Extending a lower bound as orbitals are added: one C–O σ bond and one O–H σ bond of propiolic acid with its O5–H7 bond stretched to 1.10 Å

Propiolic acid (C₃H₂O₂, SMILES C#CC(=O)O, with its heavy atoms numbered from the left), with its O5–H7 bond stretched from 0.97 to 1.10 Å. Bond lengths in Å: C3–O5 1.34. We keep 4 electrons in 4 localized RHF/6-31G* orbitals, and freeze the other 32. Filled in the mean field: 1 = σ(C3–O5), 2 = σ(O5–H7). Empty: 3 = σ*(O5–H7), 4 = σ*(C3–O5).

Let a_p and b_p remove an up and a down electron from orbital p, and E_pq = a_p†a_q + b_p†b_q. Then H = Σ h_pq E_pq + ½ Σ (pq|rs) (E_pq E_rs − δ_qr E_ps) is defined by these rounded integrals, with h_pq = h_qp and (pq|rs) = (qp|rs) = (rs|pq). Any others are set to zero. That can drop small repulsion integrals, apart from their mean field, which we add to h. With that and the rounding, this H is only a model of the active space. Energies are in millihartree.
h11 = −3051, h22 = −2774, h33 = −1698, h44 = −1584, h12 = −291, h13 = −20, h14 = 323, h23 = −375, h24 = 66, h34 = 8
(11|11) = 871, (11|22) = 557, (11|33) = 469, (11|44) = 724, (22|22) = 791, (22|33) = 668, (22|44) = 486, (33|33) = 656, (33|44) = 416, (44|44) = 682
(12|12) = 33, (13|13) = 22, (14|14) = 174, (23|23) = 179, (24|24) = 21, (34|34) = 15
(11|12) = 36, (11|13) = −15, (11|14) = −86, (11|23) = 150, (11|24) = −33, (11|34) = 16, (22|12) = 41, (22|13) = 26, (22|14) = −129, (22|23) = 97, (22|24) = −14, (22|34) = 7, (33|12) = 16, (33|13) = 21, (33|14) = −104, (33|23) = 4, (33|24) = −3, (33|34) = 12, (44|12) = 21, (44|13) = −13, (44|14) = −18, (44|23) = 123, (44|24) = −25, (44|34) = 16
(12|13) = 21, (12|14) = −14, (12|23) = 18, (12|24) = −21, (12|34) = −16, (13|14) = 4, (13|23) = −14, (13|24) = −14, (13|34) = −16, (14|23) = −67, (14|24) = −2, (14|34) = −10, (23|24) = −6, (23|34) = 9, (24|34) = 14

We have numbered the empty orbitals roughly in order of falling occupation, from a preliminary diagonalization of the whole active space. We begin with orbitals 1 to 3, dropping every term of H that has another, and then bring back orbital 4. H, E₀, the operators and the sums over orbitals always refer to the orbitals kept so far.

E₀ is the lowest energy of this finite-basis H for 4 electrons with total spin 0. ⟨H⟩ is linear in the moments γ_pq = ⟨E_pq⟩ and Γ(pq|rs) = ⟨E_pq E_rs⟩ − δ_qr γ_ps, the spin-free one- and two-electron reduced density matrices (RDMs). As H is real, we can take the state to be real, with γ_pq = γ_qp and Γ(pq|rs) = Γ(rs|pq) = Γ(qp|sr). Minimizing ⟨H⟩ over all values of the moments that meet a chosen set of necessary conditions is a semidefinite program, and gives a lower bound (the variational 2-RDM method, or bootstrap).

Our operators are the excitations E_pq, the triplet excitations M_pq = √6 b_p†a_q, the singlet pairs S_pq = b_q a_p + b_p a_q, the triplet pairs T_pq = √6 a_q a_p, the hole pairs S† and T†, and c_p = √2 a_p and c†. The square roots only clear fractions. Averaging a state over all directions of its spin leaves γ and Γ unchanged, so we always do so, for trial states too. Then γ and Γ determine the averages of our operators' products. Normal ordering gives
⟨M_pq†M_rs⟩ = 3δ_pr γ_qs − Γ(qp|rs) − 2Γ(qs|rp)
⟨S_pq†S_rs⟩ = Γ(pr|qs) + Γ(ps|qr)
⟨T_pq†T_rs⟩ = Γ(pr|qs) − Γ(ps|qr)
For holes, add 2δ_pq w_rs + 2δ_rs w_pq − δ_ps w_rq − δ_rq w_ps to each Γ(pq|rs), where w = δ − γ.

The N-representability conditions that we impose are:
- Sum rules, two for the number of electrons and one for the total spin: Σ γ_pp = 4, Σ_r Γ(pq|rr) = 3γ_pq and Σ_r Γ(pr|rq) = 0.
- Box bounds: 0 ≤ γ_pp ≤ 2, 0 ≤ Γ(pp|qq) ≤ 4, and any other γ is within ±1 and Γ within ±2.
- ⟨A†A⟩ ≥ 0 for each single operator A above.
- The square O†O has ⟨O†O⟩ ≥ 0 for every real combination O of the operators in a chosen basis, so that their moment matrix ⟨A†B⟩ is positive semidefinite. It has a block for each type of operator, and the constant 1 counts as type E. Complete blocks give the P (S, T), Q (S†, T†) and G (E, M) conditions. With only two holes, as at the start, Q alone would already be exact.

This H is small enough to diagonalize, so we do that first. To make a trial state, we take the main kets of the exact lowest state, and optimize and round their amplitudes. This trial state, which we don't normalize, gives an upper bound. In its kets, pq creates the singlet pair a_p†b_q† + a_q†b_p†, and pp creates a_p†b_p†.
ψ = 100|11 22⟩ − 11|11 33⟩ − 2|12 33⟩ − |22 33⟩
Its energy is U ≈ −7846.389, and its correlation energy, counted from its first ket, is 20. The orbitals hold 2.00, 1.98 and 0.03 electrons, each rounded separately. By the gap we mean U minus the lower bound, and by a gain or loss a rise or fall of the lower bound. We also solve with complete blocks beforehand, and use that bound and E₀ to judge our progress and decide when to stop.

We start with an empty basis. The bound is then −9838.

At each step we look for single operators or small groups that would rule out the current minimizer, and shortlist them, mainly by cheap estimates that use ψ. We try each candidate by solving again, and keep the one that raises the bound most per operator. Those that we show or work through are picked afterwards: the winner, and a sample that favours large gains and violations. Choices are made before rounding, and ties or very near ties are broken arbitrarily. Gains, losses and computed bounds follow from the rounded gaps, so a very small gain or loss shows as zero. Moments, matrix entries, weights and other diagnostics are each rounded from unrounded values, so they can disagree in the last digits, or show as zero when small. Numbers are computed in floating point unless they are called proved. Proved bounds are rounded outwards, and the windows between them come from the printed numbers, as do percentages. By the minimizer we mean the optimal moments, taken near their analytic centre if they aren't unique.

In tables, O combines the new operators, and perhaps some already in the basis, so that its square has a negative average at the minimizer.

Steps 1 to 9, showing only what we keep:
step | gap | add | O | ⟨O†O⟩ | in ψ | gain
1 | 1992 | E23, E33 | E23 − E33 | −4.0 | 0.08 | 372
2 | 1620 | E12, E13, E21 | E12 + E13 + E21 | −12 | <0.1 | 1158
3 | 462 | E32 | E13 − E23 − E32 | −6.0 | 1.5 | 364
4 | 98.2 | E31 | E13 + 0.6 E31 | −1.7 | 0.69 | 51.1
5 | 47.1 | E11 | E12 + E21 − 0.7 E11 | −3.6 | 2.0 | 30.1
6 | 16.98 | S22†, S33† | S22† + 0.2 S33† | −0.16 | 0.032 | 14.52
7 | 2.464 | 1 | E12 − 0.5 E11 + 0.9 | −0.034 | 0.011 | 0.670
8 | 1.794 | S11† | S11† + 0.8 S22† + 0.1 S33† | −0.025 | <0.0001 | 0.775
9 | 1.019 | S23† | S22† + 0.9 S23† + 0.1 S33† | −0.020 | 0.0004 | 0.588

With 13 operators added, the gap is 0.431. We stop here, and accept this gap against the 0.276 that complete blocks would leave. We try removing each operator in turn, but drop none.

The sum-of-squares certificate for the conditions that we chose, rounded to rational numbers and verified in exact arithmetic, proves E₀ ≥ −7846.820.

With the trial state, we have proved −7846.820 ≤ E₀ ≤ −7846.388, a window of 0.432, or 2.2% of ψ's correlation energy. Our earlier diagonalization gave E₀ ≈ −7846.665, so the lower bound is off by 0.155 and the upper by 0.277.

Now bring back orbital 4, σ*(C3–O5). That can lower E₀, so the last lower bound need not hold.

As before, we first diagonalize H, solve with complete blocks, and make a trial state:
ψ = 500|11 22⟩ − 54|11 33⟩ − 34|22 44⟩ − 9|12 33⟩ + 8|14 23⟩ − 6|11 23⟩ − 5|12 34⟩ − 5|22 33⟩ − 4|11 44⟩ + 4|33 44⟩ − 3|12 44⟩ − |22 34⟩
Its energy is U ≈ −7863.584, and its correlation energy, counted from its first ket, is 38. The orbitals hold 1.99, 1.97, 0.03 and 0.01 electrons.

With the basis that we have, the bound is −10771.

No operator in the basis acts on the new orbital yet. So for as long as box bounds account for over 30% of the gap, we try whole classes of operators that do, and keep the class that gains most per operator if it closes at least a fifth of the gap. The gap is 2907.
The off-diagonal moments that lower the minimizer's energy most, relative to ψ, are γ14 = −1 (0.00 in ψ; coefficient 646 in ⟨H⟩, counting every term with this moment), Γ(14|22) = 2 (0.00 in ψ; coefficient −258 in ⟨H⟩) and Γ(14|14) = −2 (−0.14 in ψ; coefficient 174 in ⟨H⟩).
add | gain
E14, E24, E34 | 1920
E14, E24, E34, E41, E42, E43, E44 | 2887
E41, E42, E43 | 1476
M14, M24, M34 | 244
M14, M24, M34, M41, M42, M43, M44 | 1271
M41, M42, M43 | 132
S14, S24, S34, S44 | 720
S14†, S24†, S34†, S44† | 1499
T14, T24, T34 | 156
T14†, T24†, T34† | 59
We keep E14, E24 and E34.

The dual solution is a certificate: it writes ⟨H⟩ as the bound plus nonnegative terms, such as weighted squares. A term's slack is its value in ψ, so the slacks add up to the gap and show where the bound, or ψ, falls short. In a tight certificate, an operator's square can therefore have a large weight only if the operator nearly annihilates ψ. A certificate's split into squares isn't unique, so squares that we quote in different places can come from different splits.

The gap is 987.
Slack in each block or other part of the certificate, leaving out any that rounds to zero: box bounds 702, single operators 8, E 260, S† 17.
Terms with most slack, taking at most one from each block: 174(2 + Γ(14|14)) has 324; the square of E34 + 0.53 E14 − 0.45 E31 − 0.37 E12 + … with weight 203 has 159; 71(2 + Γ(13|22)) has 141.
Off the diagonal, the energy is lowered most by Γ(14|14) = −2 (−0.14 in ψ; coefficient 174 in ⟨H⟩), γ14 = −0.37 (0.00 in ψ; coefficient 646 in ⟨H⟩), γ12 = 0.39 (0.01 in ψ; coefficient −582 in ⟨H⟩) and Γ(14|22) = 0.65 (0.00 in ψ; coefficient −258 in ⟨H⟩).
add | gain
E41, E42, E43 | 701
E41, E42, E43, E44 | 967
M14, M24, M34 | 245
M14, M24, M34, M41, M42, M43, M44 | 933
M41, M42, M43 | 143
S14, S24, S34, S44 | 458
S14†, S24†, S34†, S44† | 773
T14, T24, T34 | 229
T14†, T24†, T34† | 94
We keep E41, E42, E43 and E44.

Steps 1 to 3, showing only what we keep:
step | gap | add | O | ⟨O†O⟩ | in ψ | gain
1 | 20.01 | S44† | S11† + 0.1 S44† | −0.066 | 0.0045 | 9.14
2 | 10.87 | S12†, S34† | S12† − 0.1 S34† | −0.023 | 0.0095 | 3.86
3 | 7.01 | M14, M23, M32, M41 | M14 − M23 + 0.1 M32 − 0.1 M41 | −0.13 | 0.007 | 3.48

If a square averages to −v at the minimizer, forcing it up to zero should raise the bound by about kv²/2, where k is its stiffness. A new operator often gains more than that, since it allows other squares too. One extra solve gives the stiffness of every square: 1/k = gᵀ(∇²Φ)⁻¹g, where g is the gradient of that average with respect to the independent moments, and Φ = −μ Σ log det is the interior-point solver's barrier, summed over the blocks and scalar inequalities, at the central path's point with μ = gap/200.

Step 4. The gap is 3.53. We try 22 candidates, and show 8.
Slack by part: single operators 0.54, E 2.53, M 0.30, S† 0.16.
Terms with most slack: the square of E11 + 0.91 E44 − 0.84 E12 − 2 + … with weight 186 has 1.1.
(a) The minimizer has Γ(12|43) = 0.008 (0.001 in ψ; coefficient −32 in ⟨H⟩). For A = S14† and B = S23†,
⟨A†A⟩ = 2 − γ11 − γ44 + Γ(11|44) + Γ(14|41) = 0.004
⟨A†B⟩ = Γ(12|43) + Γ(13|42) = 0.0091, ⟨B†B⟩ = 2 − γ22 − γ33 + Γ(22|33) + Γ(23|32) = 0.006
So O = A − 0.9B has ⟨O†O⟩ = −0.0075, against 0.0050 in ψ.
Adding S14† would give the enlarged matrix the lowest eigenvalue −0.0052, whose eigenvector's square has stiffness 18000, which suggests a gain of 0.24. It gains 0.28.
(b) The minimizer has Γ(12|43) = 0.008 (0.001 in ψ; coefficient −32 in ⟨H⟩). For A = T23, B = T14 and C = T13,
⟨A†A⟩ = Γ(22|33) − Γ(23|32) = 0
⟨A†B⟩ = Γ(12|43) − Γ(13|42) = 0.007, ⟨B†B⟩ = Γ(11|44) − Γ(14|41) = 0
⟨A†C⟩ = Γ(12|33) − Γ(13|32) = 0.022, ⟨B†C⟩ = Γ(11|34) − Γ(13|41) = 0.006, ⟨C†C⟩ = Γ(11|33) − Γ(13|31) = 0.07
So O = A − 0.6B − 0.2C has ⟨O†O⟩ = −0.013, against 0.0005 in ψ.
Adding T13, T14 and T23 would give eigenvalue −0.010 and stiffness 37000, so we expect 1.9. They gain 1.18.
(c) The minimizer has Γ(14|44) = −0.0030 (0.0000 in ψ; coefficient −36 in ⟨H⟩) and Γ(44|44) = 0.014 (0.009 in ψ). For A = M14, B = M44 and C = M41,
⟨A†A⟩ = 3γ44 − 2Γ(11|44) − Γ(14|41) = 0.037
⟨A†B⟩ = −3Γ(14|44) = 0.0089, ⟨B†B⟩ = 3γ44 − 3Γ(44|44) = 0
⟨A†C⟩ = −3Γ(14|14) = 0.46, ⟨B†C⟩ = 3γ14 − 3Γ(14|44) = 0.01, ⟨C†C⟩ = 3γ11 − 2Γ(11|44) − Γ(14|41) = 5.95
So O = A − B − 0.07C has ⟨O†O⟩ = −0.015, against 0.0066 in ψ.
Adding M44 would give eigenvalue −0.0079 and stiffness 4300, so we expect 0.13. It gains 0.17.
Gains from other candidates: M22 → 0.15; M24 → 0.24; M31 → 0.32; T14 and T23 → 0.38; T14†, T23† and T24† → 1.18.
We keep T13, T14 and T23. Since T13 takes an electron from the nearly empty σ*(O5–H7), it nearly annihilates ψ, and its square averages to only 0.075 there. The new certificate has T13 in the square of T23 − 0.2 T13 − 0.07 T14, with weight 190, and its cross terms with T13 supply 5.2 of the coefficient 32 of Γ(11|34) in ⟨H⟩.

Step 5. The gap is 2.349. We try 24 candidates, and show 12.
Slack by part: E 1.69, M 0.22, S† 0.16, T 0.28.
Terms with most slack: the square of E44 + 0.94 E11 − 0.72 E12 − 1.88 + … with weight 222 has 0.8; the square of T23 + 0.57 T14 − 0.23 T13 with weight 102 has 0.24; the square of M23 − 0.94 M14 − 0.12 M32 + 0.08 M41 with weight 57 has 0.16.
(a) The minimizer has Γ(23|23) = −0.218 (−0.213 in ψ; coefficient 179 in ⟨H⟩). For A = M23, B = M32 and C = M31,
⟨A†A⟩ = 3γ33 − 2Γ(22|33) − Γ(23|32) = 0.0731
⟨A†B⟩ = −3Γ(23|23) = 0.654, ⟨B†B⟩ = 3γ22 − 2Γ(22|33) − Γ(23|32) = 5.91
⟨A†C⟩ = −3Γ(13|23) = −0.123, ⟨B†C⟩ = 3γ12 − 2Γ(12|33) − Γ(13|32) = 0.01, ⟨C†C⟩ = 3γ11 − 2Γ(11|33) − Γ(13|31) = 5.90
So O = A − 0.11B + 0.02C has ⟨O†O⟩ = −0.0019, against 0.00065 in ψ.
Adding M31 would give eigenvalue −0.0026 and stiffness 56000, so we expect 0.19. It gains 0.162.
(b) The minimizer has Γ(23|24) = 0.014 (0.000 in ψ; coefficient −12 in ⟨H⟩) and Γ(23|23) = −0.218 (−0.213 in ψ; coefficient 179 in ⟨H⟩). For A = M23, B = M24 and C = M32,
⟨A†A⟩ = 3γ33 − 2Γ(22|33) − Γ(23|32) = 0.0731
⟨A†B⟩ = 3γ34 − 2Γ(22|34) − Γ(23|42) = 0.0106, ⟨B†B⟩ = 3γ44 − 2Γ(22|44) − Γ(24|42) = 0.024
⟨A†C⟩ = −3Γ(23|23) = 0.654, ⟨B†C⟩ = −3Γ(23|24) = −0.043, ⟨C†C⟩ = 3γ22 − 2Γ(22|33) − Γ(23|32) = 5.91
So O = A − 0.5B − 0.1C has ⟨O†O⟩ = −0.0075, against 0.0010 in ψ.
Adding M24 would give eigenvalue −0.0081 and stiffness 1500, so we expect 0.049. It gains 0.138.
(c) The minimizer has Γ(11|14) = 0.003 (−0.001 in ψ; coefficient −172 in ⟨H⟩). For A = M11 and B = M14,
⟨A†A⟩ = 3γ11 − 3Γ(11|11) = 0.0002
⟨A†B⟩ = 3γ14 − 3Γ(11|14) = −0.0058, ⟨B†B⟩ = 3γ44 − 2Γ(11|44) − Γ(14|41) = 0.034
So O = A + 0.2B has ⟨O†O⟩ = −0.00076, against 0.0093 in ψ.
Adding M11 would give eigenvalue −0.0053 and stiffness 5500, so we expect 0.077. It gains 0.097.
Gains from other candidates: M13 → 0.018; M22 → 0.117; M22 and M24 → 0.274; M22 and M44 → 0.227; M42 → 0.037; S13† → 0.065; S14† → 0.057; T24 → 0.048; T34 → 0.014.
We keep M31, which moves an electron from σ(C3–O5) to σ*(O5–H7) and flips its spin.

Step 6. The gap is 2.187. We try 24 candidates, and show 10.
(a) The minimizer has Γ(11|14) = 0.003 (−0.001 in ψ; coefficient −172 in ⟨H⟩) and Γ(11|33) = 0.044 (0.050 in ψ). For A = M11, B = M14, C = M33 and D = M41,
⟨A†A⟩ = 3γ11 − 3Γ(11|11) = 0.000
⟨A†B⟩ = 3γ14 − 3Γ(11|14) = −0.0058, ⟨B†B⟩ = 3γ44 − 2Γ(11|44) − Γ(14|41) = 0.033
⟨A†C⟩ = −Γ(11|33) − 2Γ(13|31) = 0.007, ⟨B†C⟩ = −2Γ(13|34) − Γ(14|33) = 0.003, ⟨C†C⟩ = 3γ33 − 3Γ(33|33) = 0.010
⟨A†D⟩ = −3Γ(11|14) = −0.010, ⟨B†D⟩ = −3Γ(14|14) = 0.44, ⟨C†D⟩ = −2Γ(13|34) − Γ(14|33) = 0.00, ⟨D†D⟩ = 3γ11 − 2Γ(11|44) − Γ(14|41) = 5.95
So O = A + 0.8B − 0.5C − 0.06D has ⟨O†O⟩ = −0.015, against 0.0079 in ψ.
Adding M11 and M33 would give eigenvalue −0.0092 and stiffness 3000, so we expect 0.13. They gain 0.243, and separately they gain 0.089 and 0.118.
(b) The minimizer has Γ(23|33) = 0.0050 (0.0025 in ψ; coefficient 8 in ⟨H⟩) and Γ(23|23) = −0.218 (−0.213 in ψ; coefficient 179 in ⟨H⟩). For A = M23, B = M33 and C = M32,
⟨A†A⟩ = 3γ33 − 2Γ(22|33) − Γ(23|32) = 0.0745
⟨A†B⟩ = −3Γ(23|33) = −0.0149, ⟨B†B⟩ = 3γ33 − 3Γ(33|33) = 0.0104
⟨A†C⟩ = −3Γ(23|23) = 0.653, ⟨B†C⟩ = 3γ23 − 3Γ(23|33) = −0.071, ⟨C†C⟩ = 3γ22 − 2Γ(22|33) − Γ(23|32) = 5.91
So O = A + 0.6B − 0.1C has ⟨O†O⟩ = −0.0026, against 0.0047 in ψ.
Adding M33 would give eigenvalue −0.0037 and stiffness 16000, so we expect 0.11. It gains 0.118.
Gains from other candidates: M22 → 0.118; M22 and M24 → 0.202; M22, M24 and M44 → 0.312; S11, S33 and S44 → 0.213; S22, S33 and S44 → 0.242; S14† → 0.070; S24† → 0.018; T24 → 0.038.
We keep M11 and M33. The new certificate has M11 in the square of M14 + 0.71 M11 − 0.44 M33 − 0.31 M23 + …, with weight 23, and its cross terms with M11 supply 98 of the coefficient 646 of γ14 in ⟨H⟩.

Step 7. The gap is 1.944. We try 22 candidates, and show 7.
add | lowest eigenvector of the enlarged matrix | eigenvalue −v | eigenvector's square in ψ | k | kv²/2 | gain
M24 | 0.7 M23 − 0.6 M24 + 0.2 M33 − 0.1 M11 + … | −0.010 | 0.0009 | 980 | 0.049 | 0.086
M44 | 0.8 M11 + 0.5 M44 − 0.3 M14 − 0.1 M33 + … | −0.0013 | 0.0029 | 57000 | 0.048 | 0.077
S11, S22, S33, S44 | 0.7 S44 + 0.7 S33 + 0.09 S22 + 0.07 S11 | −0.034 | 0.0032 | 1100 | 0.64 | 0.416
S22, S33, S44 | 0.8 S33 + 0.6 S44 + 0.1 S22 | −0.016 | 0.012 | 1500 | 0.19 | 0.162
S13†, S14†, S24† | 0.5 S22† + 0.5 S12† + 0.5 S11† − 0.4 S14† + … | −0.0025 | 0.0022 | 9800 | 0.031 | 0.076
S14† | 0.6 S12† − 0.5 S14† + 0.4 S22† + 0.4 S11† + … | −0.0015 | 0.0014 | 17000 | 0.019 | 0.040
T34 | 0.8 T23 − 0.6 T14 − 0.3 T34 − 0.1 T13 | −0.00070 | 0.00042 | 32000 | 0.008 | 0.025
We keep S11, S22, S33 and S44. To see why S44 and S11 go together, note that S44|22 44⟩ = S11|11 22⟩. These kets have amplitudes −34 and 500 in ψ, so they cancel in S44 + 0.068 S11. Its square averages to 0.00054 in ψ, against 0.019 for S44 alone. The new certificate has S11 in the square of S44 + 0.21 S33 + 0.08 S11 + 0.04 S22, with weight 46.

With 24 operators added, the gap is 1.528. We stop here, and accept this gap against the 0.829 that complete blocks would leave. We try removing each operator in turn, but drop none.

The sum-of-squares certificate for the conditions that we chose, rounded to rational numbers and verified in exact arithmetic, proves E₀ ≥ −7865.112. These are some of its main squares:
weight | operator | slack
623 | E14 + 0.17 E44 − 0.14 E23 − 0.25 + … | 0.17
422 | E23 + 0.16 E11 + 0.12 E44 − 0.3 + … | 0.19
234 | E11 + 0.92 E44 − 0.57 E12 − 2 + … | 0.39
99 | M14 − 0.24 M23 + 0.14 M11 − 0.08 M41 + … | 0.05
88 | M23 + 0.2 M33 − 0.11 M32 + 0.04 M11 + … | 0.03
Since E14 takes an electron from the nearly empty σ*(C3–O5), it nearly annihilates ψ, and its square averages to only 0.013 there.
The sum E11 + E44 counts the electrons in σ(C3–O5) and σ*(C3–O5) together, and that number fluctuates much less than its parts: its variance is 0.0014 in ψ, against 0.021 for E11 alone.
The sum E11 + E44 counts the electrons in σ(C3–O5) and σ*(C3–O5) together, and that number fluctuates much less than its parts: its variance is 0.0014 in ψ, against 0.021 for E44 alone.

With the trial state, we have proved −7865.112 ≤ E₀ ≤ −7863.584, a window of 1.528, or 4.0% of ψ's correlation energy. Our earlier diagonalization gave E₀ ≈ −7863.700, so the lower bound is off by 1.412 and the upper by 0.116.

Here is a summary, with the gaps that complete blocks would leave, alone and with the T1 and T2 conditions (⟨O†O + OO†⟩ ≥ 0 for every cubic O):
orbitals | operators kept | gap | with P, Q and G | with T1 and T2 too
3 | 13 | 0.431 | 0.276 | 0.276
4 | 37 | 1.528 | 0.829 | 0.116